An interlayer exciton in a magnetic field

The carriers' planes are d = 0.5 apart, so v = 1/√(r² + 0.25). In excitonic units the relative motion in the continuum plane has H = −½∇² + V, with V = −v + 0.0078125r² for equal masses and zero pseudomomentum in a field B = 0.25. Enclose E, the lowest level with angular momentum m = 1.

Bounds are rounded outwards (lower ones down, upper ones up), and coefficients so as to lower each tangent and raise the parabola. Gaps and percentages come from the printed numbers.

On radial functions, with measure r dr, H = −½(d²/dr² + (1/r)d/dr) + 0.5/r² + V. Near 0, v ≈ 2 − 4r², and far out v ≈ 1/r − 0.125/r³. Since V ≥ −1/r, the Coulomb level with no nodes, n = 3/2, gives E ≥ −1²/(2·1.5²) = −2/9. V is convex in 1/r, so it lies above its tangent at r = 2.1, 0.0785 − 1.066/r. Hence E ≥ 0.0785 − 1.066²/(2·1.5²) ≥ −0.1741. V is concave in r², so it lies below the parabola −0.4887 + 0.02559r² that touches at r = 3. Its frequency is ω = √0.05118, so E ≤ −0.4887 + 2ω ≤ −0.0362.

The positive function ψ = r (r + 4.9)^(4.557) exp(−1.34r) has
  Hψ/ψ = V − 0.8978 + 0.615/r + 7.50138/(r + 4.9) − 8.1046245/(r + 4.9)².
Interval arithmetic shows that this exceeds −0.133 everywhere, so by Barta's theorem E does too.
Some values, each from the unrounded v:
r | r·v | V | tangent | parabola | Hψ/ψ
0.08 | 0.158 | −1.97 | −13.2 | −0.489 | 5.99
0.3 | 0.514 | −1.71 | −3.47 | −0.486 | 0.581
0.6 | 0.768 | −1.28 | −1.70 | −0.479 | −0.0544
1 | 0.894 | −0.887 | −0.988 | −0.463 | −0.131
2 | 0.970 | −0.454 | −0.455 | −0.386 | −0.127
3 | 0.986 | −0.258 | −0.277 | −0.258 | −0.132
4 | 0.992 | −0.123 | −0.188 | −0.0793 | −0.127
6 | 0.997 | 0.115 | −0.0992 | 0.433 | −0.0602
10 | 0.999 | 0.681 | −0.0281 | 2.07 | 0.312

Temple's E ≥ ⟨H⟩ − variance/(ρ − ⟨H⟩) needs a floor ρ under all but one level of m = 1. The tangent at r = 3.7, with n = 5/2, gives 0.316 − 1.765²/(2·2.5²) ≥ 0.0667. That is used as ρ. The trial φ = r (1 + r)exp(−r) has Hφ = r (2 − 0.5r)exp(−r) + Vφ, so ⟨H⟩ ≈ 0.25000 − 0.44063 + 0.06836 = −0.12227, the first term being kinetic, with variance 7.79e-4. Subtracting 7.79e-4/0.189 gives E ≥ −0.1264.

Lehmann's and Ritz's bounds from r (1 + αr)exp(−αr), with a geometric sequence of α chosen afresh in each row. The moments (uncertified) are Ritz's, and the variance is that of the mixture with the highest Temple bound. Gaps are relative to the last ⟨v⟩.
functions | first α | ratio | ⟨r⟩ | ⟨v⟩ | variance | lower | upper | gap/⟨v⟩ | seconds, given the α
1 | 1 | – | 2.70 | 0.441 | 7.8e-4 | −0.1264 | −0.1222 | 0.0093 | 0.01
2 | 0.75 | 1.3 | 2.59 | 0.455 | 3.1e-4 | −0.1252 | −0.1234 | 0.0040 | 0.01
3 | 1.2 | 1.2 | 2.60 | 0.452 | 1.3e-4 | −0.12418 | −0.12352 | 0.0015 | 0.02
5 | 1 | 1.2 | 2.60 | 0.453 | 7.3e-6 | −0.123679 | −0.123640 | 8.6e-5 | 0.02
8 | 0.9 | 1.2 | 2.60 | 0.453 | 9.9e-7 | −0.1236480 | −0.1236430 | 1.1e-5 | 0.03
12 | 0.7 | 1.2 | 2.60 | 0.453 | 9.3e-9 | −0.123643517 | −0.123643467 | 1.1e-7 | 0.04

So −0.123643517 ≤ E ≤ −0.123643467. Half of the variance comes from r < 6.0 with one function, and from r < 12 with 12. Relative to ⟨v⟩, the earlier lower bounds fall short of the best upper one by 22% (Coulomb), 11% (tangent) and 2.1% (Barta).

Varying B:
B | tangent | parabola | lower | upper
0.0875 | −0.2073 | −0.1085 | −0.18827 | −0.18825
0.175 | −0.1925 | −0.0741 | −0.15811 | −0.15809
0.25 | −0.1741 | −0.0362 | −0.12365 | −0.12364
0.35 | −0.1434 | 0.0217 | −0.06980 | −0.06977
0.7 | −0.0011 | 0.26 | 0.15834 | 0.15839